Free energy of the Ising ferromagnet on the dual martini lattice with two types of bond

The infinite dual martini lattice has sites A and B in each cell (x,y). With a bare letter meaning cell 0, the bonds of type 1 are the translates of A–A(1,0), A–A(0,1) and A–A(1,−1); those of type 2 are the translates of A–B, A–B(−1,0) and A–B(0,−1). Each site has a spin + or −, and δᵢⱼ is 1 for equal spins and 0 otherwise. The Boltzmann weight has a factor (11/10)^δᵢⱼ for each bond of type 1 and (5/3)^δᵢⱼ for each bond of type 2. Up to a shift of the energy's zero, that is H = −ΣJσᵢσⱼ with βJ₁ = 0.048 and βJ₂ = 0.255. Z sums these weights on a box of N sites with free boundaries. Bound p = lim (ln Z)/N, which is −βf per site.

Bounds are rounded outwards (lower ones down, upper ones up). Gaps and percentages come from the printed numbers, unless stated otherwise.

The best product state found is uniform. By Gibbs–Bogoliubov, p is at least any state's entropy plus its mean log weight, here ln 2 + (3/4) ln(11/10) + (3/4) ln(5/3), so p ≥ 1.1477.

Order the sites by y, then x, then letter, and write the weight as a product of one factor W per site, which depends on that site and on a few earlier ones, its shield. Summing over the last site turns its W into a number R(shield), and so on backwards, so each site multiplies Z by between min R and max R. Moving a positive factor from some sites in one W to their translates in another leaves p unchanged, and can make R more even. Each site is numbered 0, and its shield 1, 2, … is the first k of its list, but always includes those before the semicolon, with which it interacts.
A: B(−1,0), A(−1,0), A(1,−1), B(0,−1), A(0,−1); B(1,−1), A(2,−1), B(2,−1), B(−2,0), A(3,−1), A(−2,0), B(3,−1)
B: A; B(1,−1), A(2,−1), A(1,−1), B(2,−1), B(−1,0), A(3,−1), A(−1,0), B(3,−1), B(−2,0), A(4,−1), A(−2,0)
Shield states are listed up to reversing all spins.

With nothing moved, only the sites that interact with site 0 matter.
A: W = (11/10)^(δ₀₂ + δ₀₃ + δ₀₅) · (5/3)^(δ₀₁ + δ₀₄), so R(+++++) = 3.697 + 1 = 4.697, R(++++−) = R(++−++) = R(+−+++) = 3.361 + 1.100 = 4.461, R(+++−+) = R(+−−−−) = 2.218 + 1.667 = 3.885, R(++−+−) = R(+−++−) = R(+−−++) = 3.056 + 1.210 = 4.266, R(+−−+−) = 2.778 + 1.331 = 4.109, and otherwise R = 3.850.
B: W = (5/3)^δ₀₁, and R = 5/3 + 1 = 8/3 always.
Hence, rounding outwards, 3.850 × 8/3 ≤ e^(2p) ≤ 4.698 × 8/3, and 1.164 ≤ p ≤ 1.264.

At k = 1, move factors from 2,5 of A to 0,3 of A; 1,2 of A to 0,1 of B and 4,5 of A to 0,1 of B.
A: W = (11/10)^(δ₀₂ + δ₀₃ + δ₀₅) · (5/3)^(δ₀₁ + δ₀₄) · (30/29)^(δ₀₃ − δ₂₅) · (28/29)^(δ₁₂ + δ₄₅), so R(+++++) = 4.348, R(++++−) = R(+−+++) = 3.357 + 1.062 = 4.419, R(+++−+) = R(+−−−−) = 3.697, R(+++−−) = R(++−−−) = 3.654, R(++−++) = 4.054, R(++−+−) = R(+−−++) = 4.159, R(++−−+) = R(+−+−−) = 1.882 + 1.770 = 3.652, R(+−++−) = 4.225, R(+−+−+) = R(+−−−+) = 3.920, R(+−−+−) = 4.016.
B: W = (5/3)^δ₀₁ · (29/28)^(2δ₀₁), and R = 1.788 + 1 = 2.788 always.
Hence, rounding outwards, 3.652 × 2.787 ≤ e^(2p) ≤ 4.420 × 2.788, and 1.160 ≤ p ≤ 1.256.

At k = 2, move factors from 1,2 of A to 0,1 of B; 1,4 of A to 0,2 of B and 4,5 of A to 0,1 of B.
A: W = (11/10)^(δ₀₂ + δ₀₃ + δ₀₅) · (5/3)^(δ₀₁ + δ₀₄) · (27/28)^(δ₁₂ + δ₄₅) · (7/8)^δ₁₄, so R(+++++) = 3.822, R(++++−) = R(+−+++) = 3.764, R(+++−+) = R(+−−−−) = 3.746, R(+++−−) = R(++−−−) = 1.875 + 1.705 = 3.580, R(++−++) = 3.630, R(++−+−) = R(+−−++) = 3.599, R(++−−+) = R(+−+−−) = 3.713, R(+−++−) = 3.732, R(+−+−+) = R(+−−−+) = 2.017 + 1.833 = 3.850, R(+−−+−) = 3.595.
B: W = (5/3)^δ₀₁ · (28/27)^(2δ₀₁) · (8/7)^δ₀₂, so R(++) = 2.048 + 1 = 3.048, R(+−) = 1.792 + 1.143 = 2.935.
Hence, rounding outwards, 3.579 × 2.935 ≤ e^(2p) ≤ 3.850 × 3.049, and 1.175 ≤ p ≤ 1.232.

At k = 4, move factors from 3,4 of A to 0,1 of A; 1,2 of A to 0,1 of B; 1,3 of A to 0,3 of B; 1,4 of A to 0,2 of B; 1,5 of A to 0,4 of B and 4,5 of A to 0,1 of B.
A: W = (11/10)^(δ₀₂ + δ₀₃ + δ₀₅) · (5/3)^(δ₀₁ + δ₀₄) · (42/41)^(δ₀₁ − δ₁₂ − δ₃₄ − δ₄₅) · (39/40)^(δ₁₃ + δ₁₅) · (15/17)^δ₁₄, so R(+++++) = 3.736, R(++++−) = R(++−++) = 3.724, R(+++−+) = 3.655, R(+++−−) = R(++−−+) = 1.9194 + 1.7034 ≈ 3.623, R(++−+−) = 3.738, R(++−−−) = 3.623, R(+−+++) = 3.631, R(+−++−) = R(+−−++) = 3.645, R(+−+−+) = 3.707, R(+−+−−) = R(+−−−+) = 3.707, R(+−−+−) = 3.685, R(+−−−−) = 1.627 + 2.114 = 3.741.
B: W = (5/3)^δ₀₁ · (42/41)^(2δ₀₁) · (40/39)^(δ₀₃ + δ₀₄) · (17/15)^δ₀₂, so R(++++) = 2.085 + 1 = 3.085, R(+++−) = R(++−+) = 2.033 + 1.026 = 3.059, R(++−−) = 1.982 + 1.052 = 3.034, R(+−++) = 1.840 + 1.133 = 2.973, R(+−+−) = R(+−−+) = 1.794 + 1.162 = 2.956, R(+−−−) = 1.749 + 1.192 = 2.941.
Hence, rounding outwards, 3.622 × 2.941 ≤ e^(2p) ≤ 3.741 × 3.086, and 1.182 ≤ p ≤ 1.224.

Next, arbitrary moved factors are optimized for each side separately, the lower one by a local search. The upper bound is then the Markov entropy decomposition, which replaces the entropy per site by that of a site given its shield. Gaps are relative to Δ = p − 1.1477, the gain over uniformly random states, which is 0.0557 at the midpoint of the best bounds.
k | shield states | p ≥ | p ≤ | gap/Δ | time
1 | 17 | 1.164 | 1.241 | 138% | 0.07 s
2 | 18 | 1.183 | 1.226 | 77% | 0.08 s
3 | 20 | 1.186 | 1.221 | 63% | 0.08 s
4 | 24 | 1.190 | 1.217 | 48% | 0.07 s
6 | 64 | 1.1998 | 1.2071 | 13% | 0.1 s
8 | 256 | 1.2021 | 1.2047 | 4.7% | 0.1 s
10 | 1,024 | 1.20299 | 1.20383 | 1.5% | 0.6 s
12 | 4,096 | 1.20324 | 1.20358 | 0.61% | 12 s

Adding B(1,−1) for B at k = 2 divides the gap by 1.8, while adding A(2,−1) for B at k = 3 removes 19% of it. The Bethe approximation, 1.1979, lies 9.6% of Δ below the best lower bound. At k = 8, the upper bound is 1.264 with nothing moved, no better with one-site factors, 1.2050 with pairs, no better with triples and 1.2047 with four-site factors, as with all factors. Leaving one site that doesn't interact with site 0 out of a k = 8 shield raises the unrounded upper bound by these shares of Δ: for A, B(1,−1) 19%, A(2,−1) 2.8%, B(2,−1) 2.0%; for B, B(1,−1) 34%, A(2,−1) 7.0%, A(1,−1) 7.8%, B(2,−1) 4.7%, B(−1,0) 4.4%, A(3,−1) 0.17%, A(−1,0) 0.67%.

The local distribution that attains the k = 12 upper bound has, uncertified, ⟨δᵢⱼ⟩ = 0.570 on type 1 and ⟨δᵢⱼ⟩ = 0.641 on type 2, against 0.500 and 0.500 in the product state. With the weight (5/3)^(δᵢⱼ) changed to w^(δᵢⱼ), w = 100/63 gives p ≤ 1.15716 and w = 7/4 gives p ≤ 1.25102. As p is convex in ln w, with slope (3/2)⟨δᵢⱼ⟩ on type 2, chords to p ≥ 1.20324 prove 0.629 ≤ ⟨δᵢⱼ⟩ ≤ 0.653, averaged over bonds of type 2.